Casimir bounds for a Heisenberg magnet in a field on an infinite decorated chain of three sites per cell

Site i has spin sᵢ and spin vector Sᵢ (ħ = 1). H is the sum of h over all shifts of the site numbers by multiples of 3. Enclose the ground-state energy per cell, e₀, for
  (a) h = S₁·S₂ + S₁·S₃ + S₁·S₅ + 2S₂·S₄ + 2S₂·S₆ − (S₁ᶻ + S₂ᶻ + S₃ᶻ), with all spins 1/2
  (b) h = S₁·S₂ + S₁·S₃ + S₁·S₅ + 2S₂·S₄ + 2S₂·S₆ − 6(S₁ᶻ + S₂ᶻ + S₃ᶻ), with all spins 1

Bounds are rounded outwards (lower ones down, upper ones up). Percentages come from the rounded numbers as printed.

(a) Giving each term its own lowest eigenvalue, e₀ ≥ −27/4. Larger blocks can do better, and the addition of angular momenta solves some of them. Translates of a term count as the same term.

If the spins of two groups of sites add up to p ≥ q, the scalar product of their spin vectors is at least −q(p + 1). Two groups of sites whose spins add up to p and q have, at total spin S, a scalar product of at least [S(S+1) − p(p+1) − q(q+1)]/2. When a block's field μ equals one of its allowed values of S, S(S+1)/2 − μS is least there. Allowing single bonds to take shares of the field, write h as the sum of the left sides in
  (3/2)S₄·S₂ ≥ −(3/2)·(1/2)·(3/2) = −9/8
  (1/2)[S₄·S₂ − (S₂ + S₄)ᶻ] ≥ (1/2)[(2 − 2·(3/4))/2 − 1] = −3/8
  S₁·S₂ ≥ −(1/2)·(3/2) = −3/4
  (1/2)S₁·S₃ ≥ −(1/2)·(1/2)·(3/2) = −3/8
  (1/2)[S₁·S₃ − (S₁ + S₃)ᶻ] ≥ −3/8
  S₁·S₅ ≥ −3/4
  (3/2)S₂·S₆ ≥ −9/8
  (1/2)[S₂·S₆ − (S₂ + S₆)ᶻ] ≥ −3/8
The shared terms add up: 3/2 + 1/2 = 2 for S₂·S₄, S₂·S₆; −1/2 − 1/2 = −1 for S₁ᶻ, S₂ᶻ, S₃ᶻ; 1/2 + 1/2 = 1 for S₁·S₃. So e₀ ≥ −21/4 = −5.25.

Allowing stars (a site with some of its neighbours), write h as the sum of the left sides in
  (1/2)[S₄·S₂ − (S₂ + S₄)ᶻ] ≥ −3/8
  (1/2)[S₁·S₃ − (S₁ + S₃)ᶻ] ≥ −3/8
  (1/2)[S₂·S₆ − (S₂ + S₆)ᶻ] ≥ −3/8
  (1/4)S₄·(S₂ + S₆) ≥ −(1/4)·(1/2)·2 = −1/4
  (1/4)S₂·(S₄ + S₆) ≥ −1/4
  S₅·(S₁ + S₄ + S₇ + S₉) ≥ −(1/2)·3 = −3/2
  (1/4)S₆·(S₂ + S₄) ≥ −1/4
Here 1/2 + 1/4 + 1/4 + 1 = 2 for S₂·S₄; −1/2 − 1/2 = −1 for S₁ᶻ, S₂ᶻ, S₃ᶻ; 1/2 + 1/4 + 1/4 = 1 for S₁·S₃; 1/2 + 1/4 + 1 + 1/4 = 2 for S₂·S₆. So e₀ ≥ −27/8 = −3.375.

Over all pairs of a group with total spin S, Σ Sᵢ·Sⱼ = [S(S+1) − Σ sᵢ(sᵢ+1)]/2. Allowing fully connected groups, write h as the sum of the left sides in
  S₅·(S₁ + S₄ + S₇ + S₉) ≥ −3/2
  (1/3)[S₂·S₄ + S₂·S₆ + S₄·S₆] ≥ (1/3)(3/4 − 3·(3/4))/2 = −1/4
  (2/3)[S₂·S₄ + S₂·S₆ + S₄·S₆ − (3/2)(S₂ + S₄ + S₆)ᶻ] ≥ (2/3)[(15/4 − 3·(3/4))/2 − 9/4] = −1
Here 1 + 1/3 + 2/3 = 2 for S₂·S₄, S₂·S₆; 1/3 + 2/3 = 1 for S₁·S₃; −(2/3)·(3/2) = −1 for S₂ᶻ, S₁ᶻ, S₃ᶻ. So e₀ ≥ −11/4 = −2.75. Allowing bipartite blocks (two groups with every bond between them) gains nothing.

For an upper bound, take the state, repeated every three sites, with
  S₄ + S₆ (spin 1) and S₂ coupled to spin 1/2 up, with scalar product −1 and ⟨S₂ᶻ⟩ = −1/6, ⟨S₄ᶻ⟩ = ⟨S₆ᶻ⟩ = 1/3
In a group of sites at its largest spin p, Sᵢ acts as sᵢ/p times the group's spin, and an inner bond gives sᵢsⱼ. The moments follow from a rule: if spins p and q are coupled to total spin S with Sᶻ = S, the first has the mean z component [S(S+1) + p(p+1) − q(q+1)]/(2S + 2). A bond between separate factors of the state gives ⟨Sᵢᶻ⟩⟨Sⱼᶻ⟩. This gives ⟨h⟩ = (1/3)·(−1/6) + 1/4 + (1/3)·(−1/6) + 2·(−1/2) + 2·(−1/2) − 1/2 = −85/36 ≤ −2.3611.

Hence −2.75 ≤ e₀ ≤ −2.3611, a gap of 16% of the trial energy's depth below the spectrum's mean (at 0). A ring of 12 sites gives −2.552 (uncertified).

(b) Term by term, e₀ ≥ −32.

Allowing single bonds to take shares of the field, write h as the sum of the left sides in
  2(−S₃ᶻ) ≥ −2
  2[S₄·S₂ − (S₂ + S₄)ᶻ] ≥ 2[(2 − 2·2)/2 − 1] = −4
  S₁·S₂ − (S₁ + S₂)ᶻ ≥ (2 − 2·2)/2 − 1 = −2
  S₁·S₃ − 2(S₁ + S₃)ᶻ ≥ (6 − 2·2)/2 − 4 = −3
  S₁·S₅ − (S₁ + S₅)ᶻ ≥ −2
  2[S₂·S₆ − (S₂ + S₆)ᶻ] ≥ −4
Here −2 − 1·2 − 2 = −6 for S₃ᶻ; −2 − 1 − 1·2 − 1 = −6 for S₁ᶻ; −2 − 1 − 1 − 2 = −6 for S₂ᶻ. So e₀ ≥ −17.

Allowing stars, write h as the sum of the left sides in
  (1/3)[S₄·(S₂ + S₆) − 2(S₂ + S₄ + S₆)ᶻ] ≥ (1/3)[(6 − 2 − 6)/2 − 4] = −5/3
  (2/3)[S₁·(S₃ + S₅) − 2(S₁ + S₃ + S₅)ᶻ] ≥ (2/3)[(6 − 2 − 6)/2 − 4] = −10/3
  (1/3)S₄·(S₂ + S₅ + S₈) ≥ −(1/3)·1·4 = −4/3
  (2/3)[S₂·(S₁ + S₆) − 2(S₁ + S₂ + S₆)ᶻ] ≥ −10/3
  (4/3)[S₂·(S₄ + S₆) − 2(S₂ + S₄ + S₆)ᶻ] ≥ (4/3)[(6 − 2 − 6)/2 − 4] = −20/3
Here 1/3 + 1/3 + 4/3 = 2 for S₂·S₄; 1/3 + 2/3 = 1 for S₁·S₃, S₁·S₂; −(1/3)·2 − (2/3)·2 − (2/3)·2 − (4/3)·2 = −6 for S₁ᶻ, S₂ᶻ, S₃ᶻ; 2/3 + 1/3 = 1 for S₁·S₅; 2/3 + 4/3 = 2 for S₂·S₆. So e₀ ≥ −49/3 ≥ −16.3334.

Allowing fully connected groups, write h as the sum of the left sides in
  2(−S₃ᶻ) ≥ −2
  S₁·S₂ − (S₁ + S₂)ᶻ ≥ −2
  S₁·S₅ − (S₁ + S₅)ᶻ ≥ −2
  S₂·(S₄ + S₆) − 2(S₂ + S₄ + S₆)ᶻ ≥ (6 − 2 − 6)/2 − 4 = −5
  S₂·S₄ + S₂·S₆ + S₄·S₆ − 2(S₂ + S₄ + S₆)ᶻ ≥ (6 − 3·2)/2 − 4 = −4
Here −2 − 1·2 − 1·2 = −6 for S₃ᶻ; −1 − 1 − 1·2 − 1·2 = −6 for S₁ᶻ, S₂ᶻ; 1 + 1 = 2 for S₂·S₄, S₂·S₆. So e₀ ≥ −15.

Allowing bipartite blocks, write h as the sum of the left sides in
  2(−S₃ᶻ) ≥ −2
  (1/2)[S₅·(S₁ + S₉) − 2(S₁ + S₅ + S₉)ᶻ] ≥ (1/2)[(6 − 2 − 6)/2 − 4] = −5/2
  (1/2)[S₂·(S₄ + S₆) − 2(S₂ + S₄ + S₆)ᶻ] ≥ −5/2
  S₂·S₄ + S₂·S₆ + S₄·S₆ − 2(S₂ + S₄ + S₆)ᶻ ≥ −4
  (1/2)[(S₁ + S₄)·(S₂ + S₅) − 2(S₁ + S₂ + S₄ + S₅)ᶻ] ≥ (1/2)[(6 − 2·6)/2 − 4] = −7/2
Here −2 − (1/2)·2 − (1/2)·2 − 1·2 = −6 for S₃ᶻ; 1/2 + 1/2 = 1 for S₁·S₅; 1/2 + 1/2 + 1 = 2 for S₂·S₆; −(1/2)·2 − (1/2)·2 − 1·2 − (1/2)·4 = −6 for S₂ᶻ, S₁ᶻ; 1/2 + 1 + 1/2 = 2 for S₂·S₄; (1/2)·2 = 1 for S₁·S₂. So e₀ ≥ −29/2 = −14.5.

For an upper bound, take coherent spins in a plane that contains the field, with sites 1 to 3 at 60°, 300°, 0° from the field in every cell. Each bond gives its coupling times sᵢsⱼ times a cosine, and each site its field term with sᵢ times a cosine. Leaving out any zeros, ⟨h⟩ = −1/2 + 1/2 − 1/2 + 2·(−1/2) + 2·(1/2) − 6·(1/2) − 6·(1/2) − 6 = −25/2 = −12.5.

Hence −14.5 ≤ e₀ ≤ −12.5, a gap of 16% of the trial energy's depth below the spectrum's mean (at 0).